Delsarte–Yudin bounds for 112 particles on the sphere S⁷ with the long-range repulsion −√r

N = 112 classical particles lie on the unit sphere in ℝ⁸, and r is the chord between two. The energy E sums −√r over all 6216 pairs, and E₀ is its minimum.

Bounds are rounded outwards (lower ones down, upper ones up). Gaps come from the printed bounds.

With t = x·y = 1 − r²/2, a pair has f(t) = −(2 − 2t)^(1/4). The zonal polynomials of S⁷ are P₁ = t, P₂ = (8t² − 1)/7, P₃ = (10t³ − 3t)/7, P₄ = (40t⁴ − 20t² + 1)/21, P₅ = (56t⁵ − 40t³ + 5t)/21, P₆ = (896t⁶ − 840t⁴ + 180t² − 5)/231, … By the addition theorem, each structure factor S_k = 1 + (1/56) Σ_pairs P_k(t) is a sum of squares. For h = Σ c_k P_k,
E = 6272 c₀ − 56 h(1) + Σ_pairs (f − h) + 56 Σ_(k≥1) c_k S_k,
so E₀ ≥ 6272 c₀ − 56 h(1) if h ≤ f and c₁, c₂, … ≥ 0.

Where should h touch f? The uniform moments are ⟨t^j⟩ = 0, 1/8, 0, 3/80, 0, 1/64, … If S₁ to S_m vanished, a particle's 111 partners would have Σ t^j = 112⟨t^j⟩ − 1 = −1, 13, −1, 16/5, −1, 3/4, … up to j = m. Rule m, the Gauss or Radau quadrature for these sums, puts w partners at each root t of a polynomial. As f's derivatives are nonnegative, its Hermite interpolant there is an h ≤ f. Each has c_k ≥ 0, and proves E₀ ≥ 56 Σ w f. The last column is the rule's own 1 + Σ w P_(m+1)(t), which no real configuration can make negative. All entries are calculated from the unrounded t and w.
m | polynomial | t (w) | f(t) | lower bound | S_(m+1)
1 | 111t + 1 | −0.009 (111) | −1.192 | −7408.8 | −15
2 | (t + 1)(55t − 6) | −1 (11.82), 0.109 (99.18) | −1.414, −1.155 | −7353.1 | −15
3 | 103t² + 7t − 12 | −0.377 (51.46), 0.309 (59.54) | −1.288, −1.084 | −7327.43 | −3.1
4 | (t + 1)(60t² − 5t − 6) | −1 (2.02), −0.277 (60.02), 0.361 (48.97) | −1.414, −1.264, −1.063 | −7324.73 | −2.2
5 | 170t³ + 70t² − 37t − 7 | −0.649 (12.1), −0.160 (58.24), 0.397 (40.67) | −1.348, −1.234, −1.048 | −7323.867 | 1.2
At m = 6 the rule needs w = −26 at t = −1. Rule 5 has S₇ = 2.8, S₈ = 0.79, S₉ = −0.21, S₁₀ = 1.2, S₁₁ = 1.4.

For an explicit h of degree 5, round the nodes to −0.6, −0.6, −0.2, −0.2, 0.4, 0.4 (doubled where h is tangent). Calculated unrounded and shown to 7 decimals, f's divided differences are
order 0: −1.3374806, −1.3374806, −1.244666, −1.244666, −1.0466351, −1.0466351
order 1: 0.2089813, 0.2320366, 0.2593054, 0.3300514, 0.436098
order 2: 0.0576382, 0.0681719, 0.1179099, 0.1767444
order 3: 0.0263342, 0.049738, 0.0980574
order 4: 0.0234038, 0.0483194
order 5: 0.0249156
h = −1.3374806 + 0.2089813(t + 0.6) + 0.0576382(t + 0.6)² + 0.0263342(t + 0.6)²(t + 0.2) + 0.0234038(t + 0.6)²(t + 0.2)² + 0.0249156(t + 0.6)²(t + 0.2)²(t − 0.4)
= −1.1892525 + 0.2968865t + 0.111115t² + 0.06976t³ + 0.0533025t⁴ + 0.0249156t⁵
= −1.1733643 + 0.320929 P₁ + 0.1205455 P₂ + 0.0612898 P₃ + 0.0279838 P₄ + 0.0093434 P₅.
Here f − h = (t + 0.6)²(t + 0.2)²(t − 0.4)² f⁽⁶⁾(ξ)/720 ≥ 0, h(1) = −0.6332728 and E₀ ≥ −7323.88.

Rule 5 violates S₉ ≥ 0. Linear programs go further, with h ≤ f proved in interval arithmetic.
degree | k > 5 held at S_k ≈ 0 | nearest shells t (w) with w ≥ 0.01, uncertified | lower bound | next S_k ≤ −0.002 (k ≤ 20) | seconds
9 | 9 | −0.381 (8.62), −0.138 (52.71), 0.399 (40.09) | −7323.849 | – | 0.06

The best of 187 numerical descents has, numerically, 2 kinds of site (108 + 4). Its pairs lie at t = −1 (×2), −0.779 (×108), −0.611 (×540), −0.333 (×216), −0.195 (×1728), −0.168 (×540), −0.027 (×864), 0 (×4), 0.333 (×216), 0.389 (×1080), 0.416 (×864), 0.557 (×54), where f = −1.414, −1.373, −1.340, −1.278, −1.243, −1.236, −1.197, −1.189, −1.075, −1.051, −1.040, −0.9701 (at the unrounded t). Its verified energy gives −7323.849 ≤ E₀ ≤ −7323.681. Random positions average −7290.76, so the correlation energy (the amount that the upper bound saves) is 32.92. Relative to the correlation energy, the gap is 259% at degree 1, 89% at 2, 11% at 3, 3.2% at 4, 0.57% at 5 and 0.51% at 9.

Of the remaining gap of 0.168, Σ (f − h) supplies 37.4% (all shares are uncertified, and from unrounded values). Here the trial's pairs are assigned to the relaxed optimum's nearest shell in t:
r | partners, relaxed | partners, trial | share of gap
1.096 | 40.1 | 39.54 | 24.8%
1.508 | 52.7 | 56 | 3.3%
1.662 | 8.62 | 3.86 | under 0.1%
1.830 | 9.59 | 11.61 | 9.3%
The S_k supply 62.6%. Forbidding P_k at degree 9 adds the last column to the relative gap. A 0 means zero within the solvers' tolerance.
k | c_k | relaxed S_k | trial S_k | share of gap | loss
1 | 0.321 | 0 | 0 | 0% | 2500%
2 | 0.121 | 0 | 5.0×10⁻⁵ | 0.2% | 236%
3 | 0.0615 | 0 | 0 | 0% | 74%
4 | 0.0286 | 0 | 0.058 | 55.6% | 10%
5 | 0.00983 | 0 | 0 | 0% | 2.3%
6 | 0 | 1.3 | 1.5 | 0% | 0
7 | 0 | 2.6 | 2.3 | 0% | 0
8 | 0 | 0.80 | 0.84 | 0% | 0
9 | 0.00166 | 0 | 0.12 | 6.8% | 0.057%

No slack term can exceed the gap, so a ground state has every r ≥ 0.24 (by interval bounds on the last f − h; the trial's least is 0.941) and S₁ ≤ 0.168/(56c₁) ≤ 0.0094, or |Σx| ≤ 1.1.